Classical Heisenberg spins on the fcc lattice, with J₁, J₂ and J₃

The infinite fcc lattice consists of the integer points (x, y, z) with x + y + z even, with metric R² = x² + y² + z². Each site has a classical unit vector S in three dimensions, and H = Σ J Sᵢ·Sⱼ, counting each pair once, with couplings labelled by symmetry class.

class | R² | example | pairs per site
1 | 2 | (0,0,0) to (1,1,0) | 6
2 | 4 | (0,0,0) to (2,0,0) | 3
3 | 6 | (0,0,0) to (2,1,1) | 12

Bound the ground-state energy per site, E₀, for (J₁, J₂, J₃) = (2, 1, −1), (−4, 2, 1), (10, 7, 7) and (2, 2, 1).

Decimal bounds are rounded outwards (lower ones down, upper ones up). Gaps come from the printed bounds.

The Luttinger–Tisza method relaxes |S| = 1 on every site to ⟨|S|²⟩ = 1 on average. The energy is then a quadratic form in Fourier modes, so E₀ ≥ min λ(k), where λ is Λ = ½ Σ J e^(ik·r), summed over the separations r. Here k·r = ux + vy + wz.
Λ = 2J₁(cos u cos v + cos u cos w + cos v cos w) + J₂(cos 2u + cos 2v + cos 2w) + 4J₃(cos 2u cos v cos w + cos u cos 2v cos w + cos u cos v cos 2w)

Symmetric points of the zone give:
k₁ = (0°, 0°, 0°): 6J₁ + 3J₂ + 12J₃
k₂ = (180°, 0°, 0°): 3J₂ − 2J₁ − 4J₃
k₃ = (180°, 90°, 0°): J₂ + 4J₃ − 2J₁
k₄ = (90°, 90°, 90°): −3J₂

For (2, 1, −1), in terms of each class's mean C = ⟨Sᵢ·Sⱼ⟩, the energy per site is E = 12C₁ + 3C₂ − 12C₃ ≥ −27. A squared sum of the spins a, b, c, … of a cluster is never negative, and averaging it over the cluster's symmetry images constrains these means. Brackets give the classes of its pairs. Elaborate squares can do better than simple ones, but are listed only where they match the best bound from λ.
On the regular octahedron a (1,0,−1), b (1,−1,0), c (0,0,0), d (2,0,0), e (1,1,0), f (1,0,1) [ab, ac, ad, ae, bc, bd, bf, ce, cf, de, df, ef in class 1; af, be, cd in 2], ⟨|a + b + c + d + e + f|²⟩ = 6 + 24C₁ + 6C₂, so L₁ = 1 + 4C₁ + C₂ ≥ 0.
On the octahedron a (1,0,−1), b (0,1,−1), c (0,0,0), d (2,2,0), e (2,1,1), f (1,2,1) [ab, ac, bc, de, df, ef in 1; ad, ae, bd, bf, ce, cf in 3; af, be, cd in a further class 4, with R² = 8], ⟨|a + b + c − d − e − f|²⟩ = 6 + 12C₁ − 12C₃ − 6C₄, so 1 + 2C₁ − 2C₃ − C₄ ≥ 0. On a (0,0,0), b (2,0,0), c (0,2,0), d (2,1,1), e (1,2,1), f (0,0,2), g (1,1,2) [bd, ce, de, dg, eg, fg in 1; ab, ac, af in 2; ad, ae, ag, be, bg, cd, cg, df, ef in 3; bc, bf, cf in 4], ⟨|2d + 2e + 2g − a − b − c − f|²⟩ = 16 + 12C₁ + 6C₂ − 36C₃ + 6C₄, so 8 + 6C₁ + 3C₂ − 18C₃ + 3C₄ ≥ 0. Adding these two with weights 3 and 1 cancels C₄ and leaves L₂ = 11 + 12C₁ + 3C₂ − 24C₃ ≥ 0. So E + 7 = (3/2)L₁ + (1/2)L₂ ≥ 0.
In floating point, λ = 3, 3, −7, −3 at the symmetric points. The least found is −7, at k₃.
Coplanar spins at azimuth k·r on the site at r, with k = (180°, 90°, 0°), all at polar angle 90° (as whenever none is given), have C = (−1/3, 1/3, 1/3) and E = −7. So E₀ = −7. Relative to the size of the upper bound, the gaps were 286% (bonds) and 0 (squares). The lower bound used only ⟨|S|²⟩ = 1, so it holds for every mode. The uniform mode has eigenvalue 3, so at magnetization M, E ≥ −7 + 10M², and a field h ≥ 20, which adds −hM, saturates the spins.

For (−4, 2, 1), E = −24C₁ + 6C₂ + 12C₃ ≥ −42.
On a (2,1,−1), b (0,0,0), c (1,1,0), d (0,2,0), e (2,1,1) [ac, bc, cd, ce in 1; ae, bd in 2; ab, ad, be, de in 3], ⟨|a + b − 2c + d + e|²⟩ = 8 − 16C₁ + 4C₂ + 8C₃, so L₃ = 2 − 4C₁ + C₂ + 2C₃ ≥ 0. So E + 12 = 6L₃ ≥ 0.
Here λ = −6, 10, 14, −6 at the symmetric points. The least found is −12, at k = (45°, 45°, 45°).
Coplanar spins with k = (45°, 45°, 45°) have C = (1/2, 0, 0) and E = −12. So E₀ = −12. The gaps were 250% (bonds) and 0 (squares).

For (10, 7, 7), E = 60C₁ + 21C₂ + 84C₃ ≥ −165.
On a (1,0,−1), b (1,−1,0), c (0,0,0), d (2,0,0), e (0,1,1), f (2,1,1) [ab, ac, ad, bc, bd, ce, df in 1; cd, ef in 2; ae, af, be, bf, cf, de in 3], ⟨|a + b + c + d + e + f|²⟩ = 6 + 14C₁ + 4C₂ + 12C₃, so L₄ = 3 + 7C₁ + 2C₂ + 6C₃ ≥ 0.
On a (1,2,−1), b (0,0,0), c (2,0,0), d (0,1,1), e (2,1,1) [bd, ce in 1; bc, de in 2; ab, ac, ad, ae, be, cd in 3], ⟨|2a + b + c + d + e|²⟩ = 8 + 4C₁ + 4C₂ + 20C₃, so L₅ = 2 + C₁ + C₂ + 5C₃ ≥ 0.
On a (0,0,0), b (1,1,0), c (2,1,1), d (1,2,1), e (0,0,2) [ab, bc, bd, cd in 1; ae in 2; ac, ad, be, ce, de in 3], L₆ = ⟨|a + b + c + d + e|²⟩ = 5 + 8C₁ + 2C₂ + 10C₃ ≥ 0. So E + 311/8 = (21/4)L₄ + (25/4)L₅ + (17/8)L₆ ≥ 0.
Here λ = 165, −27, 15, −21 at the symmetric points. A numerical search suggests the line k = (q, 0, 0). Along it, with t = cos q, λ = 70t² + 96t − 1, which is least at t = −24/35, where it is −1187/35. The least found is −33.9143, at k = (133.3°, 0°, 0°). A grid of N steps along each reciprocal period misses at most B(2π/N)²/8, where B sums bounds on Λ's second derivatives in those phases. With B = 531, the grids N = 8, 64, 8192 (refined only where needed, in interval arithmetic) have the least λ = −33.8823, −33.8823, −33.9143, and so prove E₀ ≥ −74.9, −34.53, −33.9144, in 0.2 s.
Coplanar spins with k = (133.3°, 0°, 0°) have C = (−0.12388, 0.64690, −0.47698) and E ≤ −33.9142. So −33.9144 ≤ E₀ ≤ −33.9142. The gaps were 387% (bonds), 15% (squares) and 0.00059% (Luttinger–Tisza, all from the grid and rounding).

For (2, 2, 1), E = 12C₁ + 6C₂ + 12C₃ ≥ −30.
On a (0,0,0), b (2,0,0), c (1,1,0), d (0,−1,1), e (2,−1,1), f (1,1,2) [ac, ad, bc, be in 1; ab, cf, de in 2; ae, af, bd, bf, cd, ce, df, ef in 3], ⟨|a + b + c + d + e + f|²⟩ = 6 + 8C₁ + 6C₂ + 16C₃, so L₇ = 3 + 4C₁ + 3C₂ + 8C₃ ≥ 0. So E + 6 = (3/2)L₁ + (3/2)L₇ ≥ 0.
Here λ = 30, −2, 2, −6 at the symmetric points. The least found is −6, at k₄.
Collinear spins with k = (90°, 90°, 90°) have C = (0, −1, 0) and E = −6. So E₀ = −6. The gaps were 400% (bonds) and 0 (squares).